Proving the ground-state spin of a seven-dot piece of the triangular lattice as a hopping varies

The dots, with one orbital each, lie on a triangular grid:

 1   2   3
   4   5   6   7

The 10 nearest-neighbour bonds are 1–2–3, 4–5–6–7, 1–4, 2–4, 2–5, 3–5 and 3–6. The Hamiltonian is H = −t Σ hᵢⱼ + U Σ nᵢ↑nᵢ↓ + Σ Vᵢⱼnᵢnⱼ, where hᵢⱼ = Σσ (c†ᵢσ cⱼσ + h.c.) hops along a bond. Here t = −1 and U = 8, so energies are in units of |t|. The last sum has each pair of dots once. At r spacings apart, Vᵢⱼ is 3/r rounded to 0.01.

Let H(λ) be this Hamiltonian with the hopping on 3–6 multiplied by λ. E(S) is the finite model's lowest energy with four electrons and total spin S. Which spin is lowest at each point of 0.2 ≤ λ ≤ 1?

Lower bounds are rounded down, intervals where the spin is proved are rounded inwards, and those that contain a crossing outwards. Percentages come from the printed intervals.

Values on a grid prove nothing in between, but each E is a minimum of functions linear in λ, and so is concave. It therefore lies above the chord through any two lower bounds, between their points, and below the straight line ⟨H(λ)⟩ of any one trial state, whose slope is that state's hopping energy on the scaled bonds per unit λ. The lower bounds below come from verified Cholesky factorizations (the numbers of multiplets are 196 for S = 0 and 210 for S = 1; 0.3 s in all), and the lines from the lowest state at each point, rounded upwards.

λ | E(0) ≥ | line above E(0) | E(1) ≥ | line above E(1) | other spins ≥
0.2 | 6.6805 | 6.6382 + 0.2119λ | 6.6097 | 6.5552 + 0.2731λ | 7.0912
0.5 | 6.6777 | 6.7979 − 0.2402λ | 6.6507 | 6.6577 − 0.0138λ | 7.1333
0.6 | 6.6466 | 6.8739 − 0.3787λ | 6.6438 | 6.7192 − 0.1255λ | 7.1304
0.612 | 6.6419 | 6.8831 − 0.3938λ | 6.6422 | 6.7275 − 0.1391λ | 7.1294
0.7 | 6.6027 | 6.9491 − 0.4946λ | 6.6255 | 6.7937 − 0.2401λ | 7.1164
1 | 6.4161 | 7.1402 − 0.7239λ | 6.5036 | 7.0662 − 0.5625λ | 7.0003

The lines above E(0) from λ = 0.7 and 1 meet at λ ≈ 0.8334, at a height of 6.5369. The nearest rival chord, under E(1), is at 6.5713 there and clears both ends too, so S = 0 on that whole interval. Between λ = 0.5 and 0.6, the chord under E(0) minus the line 6.6577 − 0.0138λ above E(1) goes from 0.0269 to −0.00282, which gives S = 1 from 0.5 up to 0.590. Between λ = 0.7 and 0.612, the chord under E(1) minus the line 6.9491 − 0.4946λ above E(0) goes from 0.02262 to −0.0042048, which gives S = 0 from 0.7 down to 0.626. The points were chosen one at a time, each near the middle of a long stretch that was still open. Using every interval's chords and the lines from its two ends, they decide this much:

point added | proved | share of the range left open
0.2 and 1 | S = 1 on (0.2, 0.317); S = 0 on (0.853, 1) | 67%
0.5 | S = 1 on (0.2, 0.552); S = 0 on (0.797, 1) | 31%
0.7 | S = 1 on (0.2, 0.574); S = 0 on (0.639, 1) | 8.1%
0.6 | S = 1 on (0.2, 0.608); S = 0 on (0.615, 1) | 0.88%
0.612 | S = 1 on (0.2, 0.6101); S = 0 on (0.6116, 1) | 0.19%

The triplet and the singlet cross somewhere in 0.6101 ≤ λ ≤ 0.6116. At λ = 0.612 their lines' slopes are −0.1391 and −0.3938, so raising λ favours the singlet.